A bulk donor with uniaxial chiral spin–orbit coupling

In effective atomic units, H = ½p² + 0.6(σ_xp_x + σ_yp_y) + 0.2σ_zp_z − 1/r, with Pauli matrices σ. Enclose E, the second level with J_z = L_z + σ_z/2 = 1/2, in the 3D continuum.

Bounds are rounded outwards (lower ones down, upper ones up). Gaps and percentages come from the printed numbers.

Without the attraction, H₀ has the lowest band ½p² − √((0.6p_x)² + (0.6p_y)² + (0.2p_z)²). Its minimum is at |p| = 0.6, where the energy is E₀ = −0.6²/2 = −0.18.

Giving 0.225p² to the attraction puts its second level in this sector, n = 2, at −0.125/0.45. Then the band of H₀ − 0.225p² starts at −0.6²/1.1 = −18/55. Together, E ≥ −0.6051.

To prove E ≥ ε, show that H − ε has at most one negative eigenvalue. For a share t of the kinetic energy, write H − ε = [t(p² + λ²)/2 − 1/r] + W. The bracket is diagonal in the Sturmians, which are Coulomb functions with the common exponent λ and ⟨1/r⟩ = 1, here times i^ℓ. Its entries are tλn − 1, with n = radial nodes + ℓ + 1, so only the first few are negative. If W ≥ 0, then W ≥ WP(PWP)⁻¹PW for any projector P (Aronszajn), and with P on a few Sturmians that leaves a finite matrix.

Now P takes all Sturmians with n ≤ N. The upper bound is Rayleigh–Ritz's in the same shells, with its own λ, and both are checked in interval arithmetic.
N | functions | λ | t | lower | upper | gap/binding | seconds, given λ
2 | 4 | 1 | 0.39 | −0.50 | −0.12 | 2.0 | 0.008
3 | 9 | 1 | 0.32 | −0.425 | −0.326 | 0.52 | 0.008
5 | 25 | 0.8 | 0.33 | −0.3749 | −0.3651 | 0.052 | 0.009
7 | 49 | 0.8 | 0.32 | −0.36969 | −0.36904 | 0.0034 | 0.01
10 | 100 | 0.8 | 0.32 | −0.3693618 | −0.3693538 | 4.2e-5 | 0.02
14 | 196 | 0.8 | 0.32 | −0.369358550 | −0.369358536 | 7.4e-8 | 0.04
The binding energy obeys 0.189358536 ≤ E₀ − E ≤ 0.189358550, and relative gaps use its lower end. The earlier lower bound falls short of the best upper one by 124% (shared kinetic energy).

Keeping only the lowest angular momenta, at N = 10 and the same λ, with t searched afresh:
max ℓ | its weight in ψ at N = 14 (uncertified) | lower | upper
0 | 0.0048 | −0.69 | −0.12
1 | 0.4407 | −0.50 | −0.332
2 | 0.3858 | −0.420 | −0.350
3 | 0.1096 | −0.388 | −0.357
4 | 0.0463 | −0.3737 | −0.3664

The best Ritz function's moments (uncertified) are ⟨1/r⟩ ≈ 0.331, ⟨r⟩ ≈ 3.73, ⟨σ_xp_x + σ_yp_y⟩ ≈ −0.633, ⟨σ_zp_z⟩ ≈ −0.141 and ⟨σ_z⟩ ≈ 0.122.

Other levels, bounded the same way:
sector | level | lower | upper | level − E ≥ | ≤
J_z = 3/2 | 1 | −0.44765 | −0.44764 | −0.07830 | −0.07828
J_z = 5/2 | 1 | −0.35450 | −0.35449 | 0.01485 | 0.01487
J_z = 1/2 | 1 | −0.80590 | −0.80586 | −0.43655 | −0.43650

Varying a factor on the coupling:
factor | E₀ | binding at least | at most
0.3 | −0.0162 | 0.14177 | 0.14179
0.7 | −0.0882 | 0.17243 | 0.17244
1 | −0.18 | 0.18935 | 0.18936
1.4 | −0.3528 | 0.20495 | 0.20496